Barta bounds for the 2pσ level of CaH²⁰⁺ at R = 0.15

An electron in ℝ³ has H = −½Δ − 20/r_A − 1/r_B in atomic units, with A and B fixed 0.15 apart. With ξ = (r_A+r_B)/0.15 and η = (r_B−r_A)/0.15, 2pσ is f(ξ)g(η), where f has no node and g has one node. We enclose its energy E without any integral.

Bounds are rounded outwards (lower ones down, upper ones up). Gaps come from the printed bounds.

For E = −(800/9)p², 2r_Ar_B(H−E) acts on fg as the sum of
X = −(ξ²−1)∂² − 2ξ∂ + p²(ξ²−1) − 3.15ξ and Y = −(1−η²)∂² + 2η∂ + p²(1−η²) − 2.85η.
X's lowest eigenvalue α and Y's second β grow with p and cancel at 2pσ, so α + β ≥ 0 at some p proves E ≥ −(800/9)p². Barta's inequality, applied between the nodes, keeps them within the ranges of Xf/f and Yg/g for trial functions with the right numbers of nodes. These ratios have poles unless Xf and Yg vanish at the nodes.

From below, take p = 0.798, t = (ξ−1)/(ξ+1) in [0,1), and f = (ξ+1)^(0.974) e^(−0.798ξ)h(t). Then Xf/f has the term (1.596×1.974 − 3.15)ξ ≥ 0.000504, and the rest is −2.5285 − 0.9487t − [t(1−t)²h″ + (1 − 3.244t − 0.948t²)h′]/h. Put h = exp(∫v dt) with v = 0.249. That makes the rest
−2.7775 − 0.2029t + 0.3601t² − 0.0620t³,
whose turning and end values are −2.7775 at t = 0, −2.8077 at 0.31 and −2.6824 at 1. Adding the ξ term's 0.000504, α ≥ −2.808.
Put g = (η−0.524)exp(∫v dη) with v = ℓ + (η−0.524)(0.024 − 0.007η), where ℓ ≈ 0.7223 has the least degree that makes Yg vanish at 0.524. Then Yg/g = 0.6368 − 2.85η − 0.6368η² − (1−η²)(0.5314 + 0.0253η − 0.0092η² − 0.0004η³ + (5×10⁻⁵)η⁴) + 2η(0.7098 + 0.0277η − 0.007η²) − (−2.7090 − 1.4587η − 0.048η² + 0.014η³), the last bracket coming from differentiating the factor (η−0.524). That is
2.8144 + 0.0029η + 0.0071η² − 0.0023η³ − 0.0092η⁴ − 0.0004η⁵ + (5×10⁻⁵)η⁶,
whose turning and end values are 2.8122 at η = −1, 2.8146 at −0.63, 2.8141 at −0.21, 2.8170 at 0.62 and 2.8125 at 1. So β ≥ 2.812, α + β ≥ 0.004, and E ≥ −(800/9)(0.798)² ≥ −56.61. Here and below, coefficients are shown rounded, but each step and value uses the exact ones.

From above, take p = 0.78, and f = (ξ+1)^(1.01) e^(−0.78ξ)h(t). Then Xf/f has the term (1.56×2.01 − 3.15)ξ ≤ −0.0144, and the rest is −2.586 − 1.020t − [t(1−t)²h″ + (1 − 3.1t − 1.02t²)h′]/h. Put h = exp(∫v dt) with v = 0.25. That makes the rest
−2.836 − 0.308t + 0.38t² − 0.063t³,
whose turning and end values are −2.836 at t = 0, −2.903 at 0.46 and −2.826 at 1. Adding the ξ term's −0.0144, α ≤ −2.84.
Put g = (η−0.52)exp(∫v dη) with v = ℓ + (η−0.52)(0.02), where ℓ ≈ 0.713 has the least degree that makes Yg vanish at 0.52. Then Yg/g = 0.608 − 2.85η − 0.608η² − (1−η²)(0.513 + 0.028η + 0.0004η²) + 2η(0.702 + 0.02η) − (−2.701 − 1.425η − 0.04η²)
= 2.796 − 0.048η − 0.016η² + 0.028η³ + 0.0004η⁴,
whose turning and end values are 2.801 at η = −1, 2.814 at −0.60, 2.761 at 0.95 and 2.761 at 1. So β ≤ 2.82, α + β ≤ −0.02, and E ≤ −(800/9)(0.78)² ≤ −54.0.

At p = 0.798, α's floor −2.808 becomes −3.48 without the coefficient 0.249. At p = 0.798, β's floor 2.812 becomes 2.19 with the node 0.524 at 0.474, 2.50 with the node 0.524 at 0.574, 2.73 without the coefficient 0.024 and 2.790 without the coefficient −0.007. Without (ξ+1)^(0.974), Xf/f would fall like −1.554ξ and give no bound.

Tuning p, the nodes and the polynomials in the two exponents, of the listed degrees in t and η, gives these bounds on E. It starts from a fit to the finite-difference results below. The slack is how far the floors lie under α and β at the true p.
degrees | lower | upper | gap/(−E) | slack under α, β | time
0, 1 | −70.3 | −49.0 | 38% | 0.7, 0.07 | 30 ms
0, 2 | −67.7 | −49.3 | 33% | 0.7, 0.01 | 40 ms
1, 3 | −56.5 | −55.3 | 2.1% | 0.009, 0.0009 | 60 ms
1, 4 | −56.5 | −55.3 | 2.1% | 0.009, 7×10⁻⁵ | 70 ms
2, 5 | −56.307 | −56.265 | 0.075% | 0.001, 5×10⁻⁶ | 60 ms
3, 7 | −56.2797 | −56.2772 | 0.0044% | 3×10⁻⁵, <10⁻⁶ | 70 ms
4, 9 | −56.27917 | −56.27905 | 0.00021% | 4×10⁻⁶, <10⁻⁶ | 90 ms

Finite differences, uncertified, give E ≈ −56.2791 and α = −β ≈ −2.812, with g vanishing at η ≈ 0.524.